Sums of squares for the gap of a 4-state chain with a matrix-product ground state

On an infinite chain with the states |0⟩, |1⟩, |2⟩, |3⟩, Ω has amplitudes ⋯A(s₁)A(s₂)⋯, where
A(0) = [[0,0], [0,1]]
A(1) = [[0,2], [−2,−1]]
A(2) = [[2,3], [−2,0]]
A(3) = [[0,1], [2,2]]
In H = Σhᵢ, each h projects 2 adjacent sites on the kernel of their density matrix in Ω. Bound the bulk gap Δ.

All bounds are rounded outwards (lower ones down, upper ones up). The percentage width comes from the printed bounds, as does the factor after “at least”, which is rounded down.

The entries of A(s₁)A(s₂) give the 2-site states that occur in Ω:
(1,1): −4|11⟩ − 4|12⟩ + 4|13⟩ − 6|21⟩ − 2|22⟩ + 6|23⟩ − 2|31⟩ − 2|32⟩ + 2|33⟩
(1,2): 2|10⟩ − 2|11⟩ + 4|13⟩ + 3|20⟩ + |21⟩ + 6|22⟩ + 8|23⟩ + |30⟩ − |31⟩ + 2|33⟩
(2,1): −2|01⟩ − 2|02⟩ + 2|03⟩ + 2|11⟩ − 2|12⟩ − 2|13⟩ − 4|22⟩ − 4|31⟩ + 4|33⟩
(2,2): |00⟩ − |01⟩ + 2|03⟩ − |10⟩ − 3|11⟩ − 6|12⟩ − 4|13⟩ − 4|21⟩ − 6|22⟩ − 2|23⟩ + 2|30⟩ + 2|31⟩ + 6|32⟩ + 6|33⟩
They span 4 of 16 dimensions. Products of length 1 span all 2×2 matrices and 2 sites have exactly 4 zero-energy states. So on any longer stretch those differ only by their end indices, and Ω is the infinite chain's only one. The range of h is the orthogonal complement, spanned by these vectors:
|00⟩ + |01⟩ − |02⟩
|00⟩ − |01⟩ − |03⟩
|00⟩ − |10⟩ + |20⟩ − |30⟩
|02⟩ − |03⟩ + |10⟩ + |11⟩ − |12⟩
|02⟩ − |03⟩ − |30⟩ − |31⟩ + |32⟩
|02⟩ + |13⟩ + |21⟩ − |22⟩ + |30⟩
|00⟩ − |10⟩ − |12⟩ − |13⟩ + |22⟩ − |32⟩
|00⟩ − |11⟩ − |13⟩ + |20⟩ − |31⟩ − |33⟩
|01⟩ − |11⟩ + |12⟩ − |13⟩ − |32⟩ + |33⟩
|03⟩ − |13⟩ − |20⟩ + |23⟩ + |30⟩ − |33⟩
|00⟩ + |02⟩ + |03⟩ + |10⟩ − |21⟩ + |22⟩ − |23⟩ − |31⟩
|01⟩ + |11⟩ + |20⟩ − |21⟩ + |30⟩ − |31⟩ + |32⟩ − |33⟩

The transfer map E(X) = ΣA(s)XA(s)ᵀ is [[4,6,6,14], [−4,0,−8,0], [−4,−8,0,0], [12,6,6,6]] on X₁₁,X₁₂,X₂₁,X₂₂. From (x + 8)(x + 6)(x − 8)(x − 16) = 0 its top eigenvalue is λ = 16, with left eigenvector L = [[5,3], [3,7]] and right R = [[6,−1], [−1,6]]. The next in modulus is 8, so the correlation length is 1.44.

One site has density matrix [[21,4,31,44], [4,127,112,−51], [31,112,195,48], [44,−51,48,185]]/528. A single mode Σₓe^(ikx)(Oₓ − ⟨O⟩)Ω is orthogonal to Ω, so Δ is at most its energy f/S, where f and S are the Fourier sums over all x of ⟨O₀†HOₓ⟩ and of the connected Cₓ = ⟨O₀†Oₓ⟩. Cₓ and S come from unrounded values. The 9 best distinct bounds from the |s⟩⟨t|, with k the best multiple of π/2 or π/3 for each O:
O | ⟨O⟩ | C₀, C₁, C₂ | f | k | S | Δ ≤
|1⟩⟨0| | 1/132 | 173/4356, 0.000179, 0.00474 | 0.0446 + 0.000735 cos k | 0 | 0.0531 | 0.854
|1⟩⟨2| | 7/33 | 0.324, 0.0527, 0.0154 | 0.3854 − 0.01891 cos k | 0 | 0.4999 | 0.734
|1⟩⟨3| | −17/176 | 0.341, −251/7744, 0.0466 | 0.3993 + 0.01573 cos k | π | 0.5807 | 0.661
|2⟩⟨0| | 31/528 | 0.0363, −83/34848, 0.00394 | 0.0354 − 0.000633 cos k | π | 0.0493 | 0.731
|2⟩⟨1| | 7/33 | 0.196, 0.0527, 0.0154 | 0.192 + 0.00581 cos k | 0 | 0.371 | 0.534
|2⟩⟨3| | 1/11 | 0.342, −0.0106, 0.0482 | 0.2555 + 0.01598 cos k | π | 1/2 | 0.480
|3⟩⟨0| | 1/12 | 13/396, 79/25344, −43/12672 | 0.03146 + 0.003659 cos k | π/2 | 0.03856 | 0.816
|3⟩⟨1| | −17/176 | 0.231, −251/7744, 0.0466 | 0.186 + 0.0238 cos k | π | 0.471 | 0.345
|3⟩⟨2| | 1/11 | 699/1936, −0.0106, 0.0482 | 0.305 + 0.0751 cos k | π | 137/264 | 0.444
Optimizing a plane wave of one tensor B that replaces the A's on 1, 2, 3, 4 sites (12, 48, 192, 768 parameters, 3 s) gives Δ ≤ 0.0598, 0.0592, 0.0591, 0.0590 at k = π.

Lower bounds. Let εₘ be the least nonzero level of m consecutive terms with open ends. Terms more than 1 apart commute, so their products are ≥ 0, and ‖h‖ ≤ 1. Squaring the block and adding its translates, as Knabe did, then gives Δ ≥ (mεₘ − 1)/(m − 1), which no length below makes positive. More flexibly, a semidefinite program makes Σᵢⱼhᵢhⱼ/(m − |i − j|) − γΣhᵢ/m + Y⊗1 − 1⊗Y ≥ 0 on the block, where Y acts on the excited states of m − 1 terms, within each class of strings that they connect. Over all translates Y cancels and only distant products are missing, so H² ≥ γH and Δ ≥ γ.
m | largest matrix | εₘ ≥ | unknowns in Y | γ | seconds
2 | 64 | 0.1462 | 78 | 0.0389 | 0.07
3 | 256 | 0.1269 | 1830 | 0.0546 | 4

What mattered at m = 3. Each version of that inequality is limited by a worst block state (uncertified), whose products at distance 0, 1, … add up to about the best γ, in units of its energy. With Y = 0 it has 38, 50, 12% of its energy on successive terms, whereas Y forces equal shares.
version | products by distance | γ
Y = 0 | 1.000, −1.310, 0.002 | none
no products beyond distance 1 | 1.0000, −0.9566 | 0.0434
full | 1.0000, −0.9503, 0.0049 | 0.0546

So 0.0546 ≤ Δ ≤ 0.0590, a width of 7.5% of the upper bound. The level ε₃ exceeds Δ by a factor of at least 2.1. A ring of 7 sites has gap 0.0830 (uncertified), but these bounds are for the infinite chain.